Pairing of 20 active electrons in shells of a spherical metal cluster: quasi-spin bounds

Above three frozen levels, the model keeps six levels (2s, 1f, 2p, 1g, 2d, 1h) at ε = 0, 1, 2.1, 2.8, 4.4, 4.9 (in model units), with room for Ω = 1, 7, 3, 9, 5, 11 time-reversed pairs. All 20 electrons are paired (seniority 0). With p_j pairs in level j, and S₊ = Σ S_j₊ creating a pair in any state,
H = 2 p₂ + 4.2 p₃ + 5.6 p₄ + 8.8 p₅ + 9.8 p₆ − G S₊S₋, G = 0.15.
Bound the lowest energy E in this sector.

Bounds are rounded outwards (lower ones down, upper ones up), and the terms that go into them to the safe side. Gaps come from the printed numbers, unless stated otherwise.

The levels are quasi-spins 1/2, 7/2, 3/2, 9/2, 5/2, 11/2, with S_j₊S_j₋ = p_j(Ω_j − p_j + 1). The Fermi sea p = (1, 7, 2, 0, 0, 0) gives E ≤ 22.4 − 0.15·(1·1 + 7·1 + 2·2) = 20.6. The total quasi-spin is ≤ 18, so its Casimir gives S₊S₋ ≤ 10·27 = 270 and E ≥ 22.4 − 0.15·270 = −18.1. The state φ that attains 270 fills each level to 5/18, and has energy (5/18)·228.8 − 40.5 ≤ 23.06.

Schur complement. The state φ draws 10 of 36 places without replacement, so its energy variance is (10·26/35)·[1806.8/36 − (228.8/36)²] ≤ 72.769. Orthogonal to φ the quasi-spin is ≤ 17, so S₊S₋ ≤ 9·26 and H ≥ 22.4 − 0.15·234 = −12.7. With φ's energy rounded down, the lower root of (23.055 − E)(−12.7 − E) = 72.769 gives E ≥ −14.64.

Cauchy–Schwarz. With weights w = 0.06, 0.25, 0.11, 0.25, 0.12, 0.21 of sum 1, S₊S₋ ≤ Σ S_j₊S_j₋/w_j, so H ≥ Σ f_j(p_j) with convex f_j:
f₁ = −(0.15/0.06) p(2 − p), increments −2.50
f₂ = 2 p − (0.15/0.25) p(8 − p), increments −2.20, −1.00, 0.20, 1.40, 2.60, 3.80, 5.00
f₃ = 4.2 p − (0.15/0.11) p(4 − p), increments 0.11, 2.84, 5.56
f₄ = 5.6 p − (0.15/0.25) p(10 − p), increments 0.20, 1.40, 2.60, 3.80, …, 9.80
f₅ = 8.8 p − (0.15/0.12) p(6 − p), increments 2.55, 5.05, 7.55, 10.05, 12.55
f₆ = 9.8 p − (0.15/0.21) p(12 − p), increments 1.94, 3.37, 4.80, 6.23, …, 16.23
The 10 smallest increments end at 2.55 (next: 2.60) and give p = (1, 4, 1, 2, 1, 1), so E ≥ −2.5 − 1.6 + 0.109 + 1.6 + 2.55 + 1.942 ≥ 2.10.

Two-level pieces. Write H as a sum of five pieces, each with one step of the spectrum and a share of G, so that E is at least the sum of their minima. With q pairs above level k, a piece is tridiagonal in q, for two quasi-spins that Perron–Frobenius makes maximal.
k | piece | quasi-spins | q | lowest ≥
1 | 2 q − 0.0015 S₊S₋ | 1/2, 35/2 | 9 to 10 | 17.633
2 | 2.2 q − 0.054 S₊S₋ | 4, 14 | 2 to 10 | −1.391
3 | 1.4 q − 0.0375 S₊S₋ | 11/2, 25/2 | 0 to 10 | −3.024
4 | 3.2 q − 0.0555 S₊S₋ | 10, 8 | 0 to 10 | −8.142
5 | 1 q − 0.0015 S₊S₋ | 25/2, 11/2 | 0 to 10 | −0.244
Piece 1 has diagonal (17.634, 19.61) and off-diagonal −0.0015·(√260). Shifted by −17.633, its pivots are 0.00100, 1.4 > 0.
Summing all five, E ≥ 4.83.

Barta. No off-diagonal element of H is positive, so E is at least the least local energy Hψ/ψ of any ψ > 0. With the amplitude Π x_j^p_j on each placement of the 10 pairs, Hψ/ψ = Σ 2ε_j p_j − G[10 + (Σ p_j/x_j)(Σ (Ω_j − p_j) x_j)]. For x = 1, 0.786, 0.512, 0.344, 0.229, 0.208, the five lowest of the 1,255 fillings p and the highest are
(0, 0, 0, 9, 1, 0): 59.2 − 0.15·(10 + 30.53·11.242) ≥ 6.21
(1, 0, 0, 9, 0, 0): 50.4 − 0.15·(10 + 27.163·10.471) ≥ 6.23
(0, 0, 0, 0, 5, 5): 93 − 0.15·(10 + 45.873·12.382) ≥ 6.30
(1, 7, 0, 2, 0, 0): 25.2 − 0.15·(10 + 15.72·7.377) ≥ 6.30
(1, 7, 2, 0, 0, 0): 22.4 − 0.15·(10 + 13.813·7.041) ≥ 6.31
(0, 5, 0, 0, 0, 5): 59 − 0.15·(10 + 30.4·9.597) ≥ 13.73
So E ≥ 6.21.

The projected BCS state (S₁₊ + 0.66 S₂₊ + 0.39 S₃₊ + 0.28 S₄₊ + 0.16 S₅₊ + 0.14 S₆₊)¹⁰|0⟩/10! has a squared norm of about 0.172, the t¹⁰ coefficient of (1 + t) (1 + 0.4356 t)⁷ (1 + 0.1521 t)³ (1 + 0.0784 t)⁹ (1 + 0.0256 t)⁵ (1 + 0.0196 t)¹¹. It has ⟨p⟩ ≈ 0.819, 4.60, 1.17, 2.17, 0.459, 0.787 and, from unrounded values, Σ 2ε_j⟨p_j⟩ ≤ 38.004 and ⟨S₊S₋⟩ ≥ 189.0987, so E ≤ 38.004 − 0.15·189.0987 ≤ 9.640. Barta's least and greatest local energies Hψ/ψ for a converged ψ > 0 (1,255 components, 50 ms) give 9.615 ≤ E ≤ 9.616, with ⟨p⟩ ≈ 0.821, 4.63, 1.15, 2.16, 0.456, 0.784. That upper bound is a gain of 10.984 on the sea, of which this projected state misses 0.22%.

The column G = 0.15 gives the gap from each lower bound above to 9.616, as a share of that gain. The other two use their own gains, and retuned, unrounded bounds.
method | G = 0.0375 | G = 0.15 | G = 0.6 | time
Casimir | 5101% | 252% | 32% | <1 ms
Schur | 5317% | 221% | 17% | <1 ms
Cauchy–Schwarz | 613% | 68% | 24% | 0.1 s
two-level pieces | 664% | 44% | 1.8% | 0.1 s
Barta | 436% | 31% | 0.98% | 70 ms